The quadrupole moment Θ_zz of H₃SiI from energy bounds alone

H₃SiI has Si–I in that order along the threefold axis z, and one H in the yz plane. It has Si–H = 1.49 Å, Si–I = 2.47 Å and ∠HSiI = 109°. Ĥ is the Coulomb Hamiltonian of 6 electrons (36 more are frozen) in 8 orbitals: 9a₁² 6e⁴ of Hartree–Fock (RHF) in def2-TZVP (whose core potential replaces a further 28 electrons, not counted in the labels), and the span of their 5 most occupied MP2 natural virtuals. Its rounded integrals define a finite-basis problem, not the continuum one. Energies are in mEh, with totals counted from E(RHF) = −587.385 Eh. The Fock levels are 9a₁ −447, 6e −376, 10a₁ 257, 7e 387 and 8e 468. Percentages are uncertified weights of vectors in excitations i → a of the RHF determinant (only the largest are listed).

ψ is the lowest of 606 ¹A′ states (in Cs), and A is the quadrupole moment Θ_zz, ½Σq(3z² − r²) over all charges q, about the centre of nuclear charge (in ea₀²). Operators are projected on these states. Enclose ⟨A⟩ in ψ from the concavity of the lowest energy of Ĥ + λA, using a sharp floor under the second level and these trial states, found anew at each λ in fixed orbitals: configuration interaction truncated by excitation rank. Bounds are rounded outwards. Widths are taken from the printed bounds; other table entries, intermediate steps and diagnostics use unrounded values.

As exceptions, the worked example's bounds on ⟨A⟩, its δ, each λ* and ratios quoted in the text come from the printed numbers. The Ritz bound U is rounded up, and Temple's L down.

Shell by shell, RHF gives 20.458 (nuclei and frozen electrons) − 2×6.777 (9a₁) − 4×0.893 (6e) ≈ 3.33. A's spectrum lies between A₋ = −9.3 and A₊ = 24.5. With ψ as a trial state, the lowest ¹A′ level of Ĥ + λ(A − 3.3) obeys E₀(λ) ≤ E₀(0) + λ(⟨A⟩ − 3.3). So ⟨A⟩ is enclosed by a Ritz bound U ≥ E₀(0) and Temple's L = E − σ²/(β − E) ≤ E₀(±λ), where E and σ are a trial state's mean energy and spread. β is the second level (at λ = 0, 95% 6e → 10a₁) rounded down, and is proved by an untimed Cholesky factorization after lifting the lowest state. λ is in mEh per ea₀².

CISDT (239 functions) has U = −65.3. At λ = 20, L = −67.65 − 67.674²/(234 + 67.65) ≈ −82.9, so ⟨A⟩ ≥ 3.3 + (−82.9 + 65.3)/20 ≈ 2.4. At λ = −20, L = −74.56 − 73.114²/(376 + 74.56) ≈ −86.5, so ⟨A⟩ ≤ 3.3 + (−65.3 + 86.5)/20 ≈ 4.4.
λ | E | σ | β | L | ⟨A⟩
−100 | −355.2 | 114 | −359 | none | –
−50 | −107.4 | 74.1 | 160 | −128.0 | ≤ 4.6
−20 | −74.6 | 73.1 | 376 | −86.5 | ≤ 4.4
−10 | −68.6 | 72.5 | 346 | −81.3 | ≤ 4.9
−5 | −66.6 | 72.0 | 329 | −79.8 | ≤ 6.2
0 | −65.4 | 71.4 | 312 | −78.9 | –
5 | −64.8 | 70.7 | 293 | −78.8 | ≥ 0.6
10 | −65.0 | 69.8 | 274 | −79.4 | ≥ 1.8
20 | −67.6 | 67.7 | 234 | −82.9 | ≥ 2.4
50 | −95.3 | 59.1 | 96 | −113.6 | ≥ 2.3
100 | −217.9 | 67.7 | −195 | −418.1 | ≥ −0.3

Summed over excited states, the uncertified curvature −E₀″(0) is χ = 2×1.71²/477 (67% 9a₁ → 10a₁) + 2×2.19²/667 (65% 6e → 7e) + … ≈ 0.0285. If the uncertainty δ = U − L(0) = 13.6 and χ stayed constant, ±λ would give a width of 2δ/λ + χλ, which is least, 1.8, at λ* = √(27.2/0.0285) ≈ 31. Of the actual 2.0, rounding aside, about 59% comes from the errors of L, 30% from curvature and the rest from the error of U.

For each trial space, trying round λ in a range set by λ*, the excitation gap and A's spread, and with the width in units of 0.160, the distance from RHF's 3.334 to the uncertified true 3.494:
trial | dimension | ms each | δ | λ* | best λ tried | lower | upper | width
RHF | 1 | <0.1 | 300 | 150 | ±20 | A₋ | 17 | 160
CISD | 73 | 0.4 | 14 | 31 | ±20 | 2.2 | 4.5 | 14
CISDT | 239 | 2 | 14 | 31 | ±20 | 2.4 | 4.4 | 12
CISDTQ | 464 | 9 | 0.13 | 3.0 | ±2 | 3.39 | 3.59 | 1.2
CISDTQ5 | 578 | 14 | 0.11 | 2.8 | ±2 | 3.40 | 3.58 | 1.1

From CISDT to CISDTQ5, δ shrinks 130-fold and the width 11-fold. The RHF value, 3.334, is first excluded by CISDTQ, and CISDTQ5 proves that correlation in this space raises ⟨A⟩ by 0.06 to 0.25 ea₀². ⟨A⟩ is positive, as CISD is the first to prove. Of the uncertified shift, 0.160, changes of occupation (chiefly 9a₁ −0.033, 6e −0.066, 10a₁ +0.027, 7e +0.037 and 8e +0.035) supply 0.099. The other 0.061 is off-diagonal, A_pq times the density matrix, with its largest term from 6e–7e (4×1.57×0.0102 ≈ 0.064).

Varying Si–I, with new orbitals, CISDTQ5 gives:
Si–I | RHF value | β − U | δ | λ | lower | upper
2.10 Å | 0.89 | 472 | 0.049 | ±5 | 1.028 | 1.074
2.47 Å | 3.33 | 379 | 0.11 | ±2 | 3.40 | 3.58
2.90 Å | 6.43 | 263 | 0.20 | ±2 | 6.37 | 6.80
3.30 Å | 9.62 | 167 | 0.37 | ±2 | 9.02 | 9.89
4.00 Å | 15.75 | 63 | 1.6 | ±2 | 10.7 | 14.3

So ⟨A⟩ rises at each step from 2.10 Å to 4.00 Å.